Kambe's coupling scheme for a Heisenberg magnet on a graph of seven sites and twelve bonds

Site i has spin sᵢ and spin vector Sᵢ (ħ = 1). Find the lowest eigenvalue E₀, and the fields h at which the magnetization jumps when −hΣᵢ Sᵢᶻ is added, for
  (a) H = S₁·S₂ + 3S₁·S₃ + 3S₁·S₄ + 2S₁·S₇ + 3S₂·S₃ + 3S₂·S₄ + 2S₂·S₇ − 2S₃·S₄ + 2S₃·S₇ + 2S₄·S₇ + 2S₅·S₇ + 2S₆·S₇, with spin 1/2 on sites 1, 2, 3, 4 and 7; 5/2 on sites 5 and 6
  (b) H = −2S₁·S₂ + S₁·S₃ + S₁·S₄ + S₁·S₇ + S₂·S₃ + S₂·S₄ + S₂·S₇ + 2S₃·S₄ + S₃·S₇ + S₄·S₇ + S₅·S₇ + S₆·S₇, with all spins 1/2
  (c) H = 2S₁·S₂ − S₁·S₃ − S₁·S₄ + 3S₁·S₇ − S₂·S₃ − S₂·S₄ + 3S₂·S₇ + 5S₃·S₄ + 3S₃·S₇ + 3S₄·S₇ + 3S₅·S₇ + 3S₆·S₇, with all spins 1

(a) Let A = S₁ + S₂, B = S₃ + S₄, C = A + B, D = S₅ + S₆, F = C + D, S = F + S₇. Then
  H = S₁·S₂ − 2S₃·S₄ + 3A·B + 2F·S₇ = −A² − (5/2)B² + (3/2)C² − F² + S².
These squares commute, a group of spin p has the square p(p + 1), and only the triangle rule ties their spins. For each spin of each group, keep the least sum of the terms within it, with the spins of its two parts that reach it:
  For A, spin 0 gives 0; 1 gives −2
  For B, spin 0 gives 0; 1 gives −5
  For C, spin 0 from (1, 1) gives −2 − 5 = −7; 1 from (1, 1) gives −2 − 5 + 3 = −4; 2 from (1, 1) gives −2 − 5 + 9 = 2
  For D, spin 0 gives 0; 1 gives 0; 2 gives 0; 3 gives 0; 4 gives 0; 5 gives 0
  For F, spin 0 from (0, 0) gives −7; 1 from (0, 1) gives −7 − 2 = −9; 2 from (0, 2) gives −7 − 6 = −13; 3 from (0, 3) gives −7 − 12 = −19; 4 from (0, 4) gives −7 − 20 = −27; 5 from (0, 5) gives −7 − 30 = −37; 6 from (1, 5) gives −4 − 42 = −46; 7 from (2, 5) gives 2 − 56 = −54
  For S, spin 1/2 from (1, 1/2) gives −9 + 3/4 = −33/4; 3/2 from (2, 1/2) gives −13 + 15/4 = −37/4; 5/2 from (3, 1/2) gives −19 + 35/4 = −41/4; 7/2 from (4, 1/2) gives −27 + 63/4 = −45/4; 9/2 from (5, 1/2) gives −37 + 99/4 = −49/4; 11/2 from (6, 1/2) gives −46 + 143/4 = −41/4; 13/2 from (7, 1/2) gives −54 + 195/4 = −21/4; 15/2 from (7, 1/2) gives −54 + 255/4 = 39/4

So E₀ = −49/4, at total spin 9/2. Minimizing each square separately would give −249/4, 408% too low. The slopes of the lower convex hull of the last line are the fields: the magnetization jumps to 11/2 at h = 2, to 13/2 at h = 5 and to 15/2 at h = 15.

(b) With the same groups,
  H = −2S₁·S₂ + 2S₃·S₄ + A·B + F·S₇ = −(3/2)A² + (1/2)B² + (1/2)C² − (1/2)F² + (1/2)S² − 3/8.
The least partial sums are
  For A, spin 0 gives 0; 1 gives −3
  For B, spin 0 gives 0; 1 gives 1
  For C, spin 0 from (1, 1) gives −3 + 1 = −2; 1 from (1, 0) gives −3 + 1 = −2; 2 from (1, 1) gives −3 + 1 + 3 = 1
  For D, spin 0 gives 0; 1 gives 0
  For F, spin 0 from (0, 0) gives −2; 1 from (0, 1) gives −2 − 1 = −3; 2 from (1, 1) gives −2 − 3 = −5; 3 from (2, 1) gives 1 − 6 = −5
  For S, spin 1/2 from (1, 1/2) gives −3 + 3/8 = −21/8; 3/2 from (2, 1/2) gives −5 + 15/8 = −25/8; 5/2 from (2, 1/2) gives −5 + 35/8 = −5/8; 7/2 from (3, 1/2) gives −5 + 63/8 = 23/8

So E₀ = −25/8 − 3/8 = −7/2, at total spin 3/2. Minimizing each square separately would give −9, 157% too low. The magnetization jumps to 5/2 at h = 5/2 and to 7/2 at h = 7/2.

(c) With the same groups,
  H = 2S₁·S₂ + 5S₃·S₄ − A·B + 3F·S₇ = (3/2)A² + 3B² − (1/2)C² − (3/2)F² + (3/2)S² − 17.
The least partial sums are
  For A, spin 0 gives 0; 1 gives 3; 2 gives 9
  For B, spin 0 gives 0; 1 gives 6; 2 gives 18
  For C, spin 0 from (0, 0) gives 0; 1 from (1, 0) gives 3 − 1 = 2; 2 from (1, 1) gives 3 + 6 − 3 = 6; 3 from (2, 1) gives 9 + 6 − 6 = 9; 4 from (2, 2) gives 9 + 18 − 10 = 17
  For D, spin 0 gives 0; 1 gives 0; 2 gives 0
  For F, spin 0 from (0, 0) gives 0; 1 from (0, 1) gives −3; 2 from (0, 2) gives −9; 3 from (1, 2) gives 2 − 18 = −16; 4 from (2, 2) gives 6 − 30 = −24; 5 from (3, 2) gives 9 − 45 = −36; 6 from (4, 2) gives 17 − 63 = −46
  For S, spin 0 from (1, 1) gives −3; 1 from (2, 1) gives −9 + 3 = −6; 2 from (3, 1) gives −16 + 9 = −7; 3 from (4, 1) gives −24 + 18 = −6; 4 from (5, 1) gives −36 + 30 = −6; 5 from (6, 1) gives −46 + 45 = −1; 6 from (6, 1) gives −46 + 63 = 17; 7 from (6, 1) gives −46 + 84 = 38

So E₀ = −7 − 17 = −24, at total spin 2. Minimizing each square separately would give −90, 275% too low. The magnetization jumps to 4 at h = 1/2, to 5 at h = 5, to 6 at h = 18 and to 7 at h = 21.